Bottom of the lowest band, from local energies, in a base-centred orthorhombic lattice with space group Cmc2₁

A particle in the infinite continuum has H = −∇² + V, where

V = −0.2 C₁ − 0.4 C₂ + 0.4 C₃
C₁ = sin 2z
C₂ = cos x cos y
C₃ = cos x sin y sin z

The coordinates are the phases bᵢ·r of the conventional cell's reciprocal basis, so ∇² = ∂x² + 1.5∂y² + 0.5∂z², with energies in units of ħ²b₁²/2m. Reciprocal vectors G = (h, j, l) have integer entries with h + j even, and |G|² = h² + 1.5j² + 0.5l². Bound the least energy E₀, which is measured from V's mean.

Bounds and percentage ranges are rounded outwards (lower limits down, upper ones up). Percentages come from the printed numbers.

Term by term V ≥ −(0.2×1 + 0.4×1 + 0.4×1) = −1, and subdividing the cell proves V ≥ v = −0.706. To improve on E₀ ≥ −0.706, write H = (∇ + ∇S)†·(∇ + ∇S) + ε, with S real and periodic. Here ε = V + ∇²S − |∇S|² is the local energy of exp(−S). The first term is nonnegative and annihilates exp(−S), so min ε ≤ E₀ ≤ max ε (Barta).

Build S from C₁, C₂ and C₃. Each symmetrized wave C below has −∇²C = tC, so its coefficient in ∇Cᵢ·∇Cⱼ is that in CᵢCⱼ times (tᵢ + tⱼ − t)/2.

wave | t | size at most
C₁ | 2 | 1
C₂ | 2.5 | 1
C₃ | 3 | 1
C₄ = cos 2z | 2 | 1
C₅ = cos x sin y cos z | 3 | 1
C₆ = cos 2x | 4 | 1
C₇ = cos x cos y sin 2z | 4.5 | 1
C₈ = cos 2x cos 2z | 6 | 1
C₉ = cos 2y | 6 | 1
C₁₀ = sin 2y sin z | 6.5 | 1
C₁₁ = cos x sin y cos 3z | 7 | 1
C₁₂ = cos 2y cos 2z | 8 | 1
C₁₃ = cos 4z | 8 | 1
C₁₄ = cos 2x cos 2y | 10 | 1
C₁₅ = cos 2x sin 2y sin z | 10.5 | 1
C₁₆ = cos 2x cos 2y cos 2z | 12 | 1

C₁² = 1/2 − (1/2) C₁₃, so |∇C₁|² = 1 + C₁₃
C₁C₂ = C₇, so ∇C₁·∇C₂ = 0
C₁C₃ = (1/2) C₅ − (1/2) C₁₁, so ∇C₁·∇C₃ = (1/2) C₅ + (1/2) C₁₁
C₂² = 1/4 + (1/4) C₆ + (1/4) C₉ + (1/4) C₁₄, so |∇C₂|² = 5/8 + (1/8) C₆ − (1/8) C₉ − (5/8) C₁₄
C₂C₃ = (1/4) C₁₀ + (1/4) C₁₅, so ∇C₂·∇C₃ = −(1/8) C₁₀ − (5/8) C₁₅
C₃² = 1/8 − (1/8) C₄ + (1/8) C₆ − (1/8) C₈ − (1/8) C₉ + (1/8) C₁₂ − (1/8) C₁₄ + (1/8) C₁₆, so |∇C₃|² = 3/8 − (1/4) C₄ + (1/8) C₆ − (1/8) C₁₂ + (1/4) C₁₄ − (3/8) C₁₆

For S = s₁C₁ + s₂C₂ + s₃C₃, ε has mean −s₁² − 0.625 s₂² − 0.375 s₃², and its terms include C₁ times −0.2 − 2 s₁, C₂ times −0.4 − 2.5 s₂ and C₃ times 0.4 − 3 s₃.

The coefficients −0.1, −0.16 and 2/15 would make ∇²S cancel V. Tuned for a term-by-term estimate, S = −0.1 C₁ − 0.16 C₂ + 0.13 C₃ gives
ε = −0.0323375 + 0.01 C₃ + 0.004225 C₄ + 0.013 C₅ − 0.0053125 C₆ + 0.0032 C₉ − 0.0052 C₁₀ + 0.013 C₁₁ + 0.0021125 C₁₂ − 0.01 C₁₃ + 0.011775 C₁₄ − 0.026 C₁₅ + 0.0063375 C₁₆.
The waves add up to at most 0.11017 in size, so E₀ ≥ −0.1426.

Tuned for the true minimum, S = −0.093 C₁ − 0.16 C₂ + 0.13 C₃ gives
ε = −0.0309865 − 0.014 C₁ + 0.01 C₃ + 0.004225 C₄ + 0.01209 C₅ − 0.0053125 C₆ + 0.0032 C₉ − 0.0052 C₁₀ + 0.01209 C₁₁ + 0.0021125 C₁₂ − 0.008649 C₁₃ + 0.011775 C₁₄ − 0.026 C₁₅ + 0.0063375 C₁₆.
At (0, π/2, π), ε ≈ −0.0883, and subdivision proves −0.0914 ≤ ε ≤ 0.019 everywhere.

Since min ε is concave in S, it can be maximized numerically, and then proved by subdivision. The listed waves join S in order of their terms' sizes in the last ε above. The shortfall is measured from the upper end of −0.032571 ≤ E₀ ≤ −0.032570, which Ritz's method and a Schur complement give in 582 fully symmetric functions (the ground state is positive, so it has that symmetry).

waves in S | rounded coefficients of C₁, C₂, C₃ | E₀ ≥ | relative shortfall | time
C₁, C₂ and C₃ | −0.093, −0.15, 0.13 | −0.0879 | 170% | 0.1 s
+ C₅, C₁₅ | −0.095, −0.16, 0.13 | −0.0659 | 102% | 0.2 s
+ C₁₁, C₁₃, C₁₄ | −0.099, −0.16, 0.13 | −0.0459 | 41% | 0.4 s
+ C₄, C₆, C₇, C₈, C₉, C₁₀, C₁₂, C₁₆ | −0.100, −0.16, 0.13 | −0.0350 | 7.5% | 1.9 s
+ 16 more from the previous row's ε | −0.099, −0.16, 0.13 | −0.0339 | 4.1% | 1.2 s

Second-order perturbation theory gives −0.2²×(1/2)/2 − 0.4²×(1/4)/2.5 − 0.4²×(1/8)/3 ≈ −0.032667, which is provably too low, by 0.29% to 0.30% of |E₀|.

Scale V by λ, and compare the first row's bound and relative shortfall with those of the Schur complement on the 6 functions of least t, which lowers λV among the rest to a floor proved afresh for each λ. Barta's bounds use the unrounded coefficients.

λ | E₀ at most | floor of λV | rounded coefficients in S | Barta | Schur
0.25 | −0.002041288 | −0.177 | −0.025, −0.040, 0.033 | −0.00585 (187%) | −0.002041332 (0.0022%)
1 | −0.032570 | −0.706 | −0.093, −0.15, 0.13 | −0.0879 (170%) | −0.032618 (0.15%)
4 | −0.499 | −2.83 | −0.28, −0.44, 0.39 | −0.967 (94%) | −0.560 (12%)
16 | −5.38 | −11.3 | −0.68, −1.1, 0.95 | −6.69 (24%) | −9.36 (74%)

Barta's bound is the higher only at λ = 16.